Lehmann's bounds on two ¹Σ⁺ levels of He₂H₂⁴⁺ (line, R = 0.8 bohr)

Two electrons move in the continuum around fixed nuclei: He(1), He(2), H(1) and H(2) lie on a line in that order, with spacing R, where R = 0.8. In atomic units Ĥ = h₁ + h₂ + 1/r₁₂, with h = −∇²/2 − 2/r_He(1) − 2/r_He(2) − 1/r_H(1) − 1/r_H(2). Energies omit the nuclear repulsion, 1/0.8 + 2/0.8 + 4/0.8 + 2·2/1.6 + 2/2.4 ≈ 12.083. The point group is C∞v, of whose rotations about the z axis only multiples of 45° are used to sort the states. In the sector ¹Σ⁺ (totally symmetric), the levels are E₀ ≤ E₁ ≤ …, with each multiplet counted once. Enclose the lowest few together.

Energy bounds are rounded outwards (lower ones and ρ down, upper ones up), and certified gaps are rounded up. The height above E₀ and its percentage come from the printed bounds.

The states of h below −0.86 are counted by the eigenvalues above 1 of its Birman–Schwinger kernel. Expanding that in 2024 Sturmians, with a bound on the rest, shows that eigenvalue number 31 is at most 0.97, so there are only 30: 10×σ + 6×π + 3×δ + φ. Gaussian orbitals |i⟩ approximate those, and 5×σ + 3×π + δ more allow for correlation. Bounds on their residuals prove h ≥ Σ eᵢ|i⟩⟨i| − 0.86(1 − P), where P projects on all 43. These are the main ones used below, with their radius about the centre of charge, their mean inverse distance from each kind of centre (which shows where they sit) and their e:

orbital | √⟨r²⟩ | ⟨1/r_He(1)⟩ | ⟨1/r_He(2)⟩ | ⟨1/r_H(1)⟩ | ⟨1/r_H(2)⟩ | e
1σ | 0.774 | 1.61 | 2.15 | 1.08 | 0.59 | −6.364
2σ | 1.13 | 1.41 | 1.14 | 1.37 | 0.87 | −4.368
3σ | 1.55 | 0.90 | 1.12 | 0.96 | 1.11 | −3.077
4σ | 1.9 | 0.72 | 0.68 | 0.60 | 0.58 | −2.264
5σ | 2.4 | 0.56 | 0.57 | 0.70 | 0.53 | −1.887
6σ | 3.0 | 0.50 | 0.57 | 0.47 | 0.46 | −1.501

Without repulsion a configuration has its bare energy, the sum of its e. A state with an electron outside P is only known to lie above −6.364 − 0.86 = −7.224, a ceiling on every bound from these orbitals. Bazley's projection restores part of the repulsion: by Cauchy–Schwarz, 1/r₁₂ is at least the operator that is (Q r₁₂ Q)⁻¹ on a set Q of configurations and 0 elsewhere, so that replacement lowers every level.

Alone in Q, a configuration is lifted by 1/⟨r₁₂⟩, which is less than its true ⟨1/r₁₂⟩, while the others stay at their bare energies. The lowest few are:

sector | configuration | bare | ⟨r₁₂⟩ | bare + 1/⟨r₁₂⟩ | ⟨1/r₁₂⟩
¹Σ⁺ | (1σ)² | −6.364 − 6.364 = −12.728 | 0.9069 | −11.63 | 1.46
¹Σ⁺ | 1σ 2σ | −6.364 − 4.368 = −10.732 | 1.059 | −9.79 | 1.28
¹Σ⁺ | 1σ 3σ | −6.364 − 3.077 = −9.441 | 1.593 | −8.81 | 0.975
¹Σ⁺ | (2σ)² | −4.368 − 4.368 = −8.736 | 1.428 | −8.04 | 1.01
¹Σ⁺ | 1σ 4σ | −6.364 − 2.264 = −8.628 | 1.907 | −8.10 | 0.681
¹Σ⁺ | 1σ 5σ | −6.364 − 1.887 = −8.251 | 2.349 | −7.83 | 0.578
¹Σ⁺ | 1σ 6σ | −6.364 − 1.501 = −7.865 | 2.908 | −7.52 | 0.506

That projection supplies a ρ ≤ Eₙ. Take the lowest n Ritz functions ψ of K correlated Gaussians, with upper bounds λ and residuals r = (Ĥ − λ)ψ. If their matrix of (Ĥ − x)(Ĥ − ρ) has k negative eigenvalues, then at least k levels lie between x and ρ, so Eₙ₋ₖ > x. That is Lehmann's bound. Even with half its kinetic energy, h is certified to stay above −8.9. So with T the electrons' kinetic energy and any s > 0, Ĥ + c ≥ (T + s)/2 for c = 17.8 + s/2. Dividing the product by Ĥ + c gives a weighted bound, in which (ρ + c)μ takes the place of ‖r‖² when x is near λ, for a certified μ ≥ 2⟨r|(T + s)⁻¹|r⟩. For comparison, "one by one" estimates the gap from applying that to single functions from the top down, each taking as its ρ the better of the result for the level above and Bazley's bound on it.

¹Σ⁺ has 15·16/2 (σ⊗σ) + 9·10/2 (π⊗π) + 4·5/2 (δ⊗δ) + 1·2/2 (φ⊗φ) = 176 configurations. With Q made from the lowest orbitals:

orbitals | size of Q | E₀ ≥ | E₁ ≥ | E₂ ≥
1 | 1 | −11.626 | −10.732 | −9.441
2 | 3 | −11.600 | −9.782 | −9.441
3 | 6 | −11.566 | −9.765 | −8.720
5 | 7 | −11.557 | −9.765 | −8.720
8 | 13 | −11.544 | −9.748 | −8.719
13 | 22 | −11.537 | −9.729 | −8.713
18 | 47 | −11.527 | −9.721 | −8.682
30 | 83 | −11.520 | −9.714 | −8.672
36 | 121 | −11.507 | −9.685 | −8.659
43 | 176 | −11.442 | −9.643 | −8.593

Take n = 2, ρ = −8.593, s = 5 and c = 20.3. In brackets is each Ritz value's gap to its weighted lower bound, with both rounded outwards:

K | λ₀ | λ₁ | seconds
8 | −11.263 (0.895) | −9.440 (2.614) | 0.2
16 | −11.338 (0.287) | −9.543 (0.977) | 0.4
32 | −11.363 (0.075) | −9.576 (0.311) | 0.8
64 | −11.369 (0.015) | −9.587 (0.058) | 2.3
128 | −11.3705 (0.0017) | −9.5894 (0.0071) | 8.2
256 | −11.37066 (0.00016) | −9.58965 (0.00073) | 32

At K = 256, the certified gaps compare with the estimates from the matrix's diagonal alone:

level | ‖r‖²/(ρ − λ) | unweighted gap | μ(ρ + c)/(ρ − λ) | weighted gap | one by one
E₀ | 0.408/2.77766 ≈ 0.15 | 0.15 | 3.55×10⁻⁵·11.707/2.77766 ≈ 0.00015 | 0.00016 | 0.00021
E₁ | 0.342/0.99665 ≈ 0.34 | 0.35 | 6.06×10⁻⁵·11.707/0.99665 ≈ 0.00071 | 0.00073 | 0.00071

level | leading configurations (uncertified) | best enclosure | height above E₀
E₀ | (1σ)² 97% | [−11.37082, −11.37066] | —
E₁ | 1σ 2σ 92% | [−9.59038, −9.58965] | [1.78028, 1.78117] (±0.025%)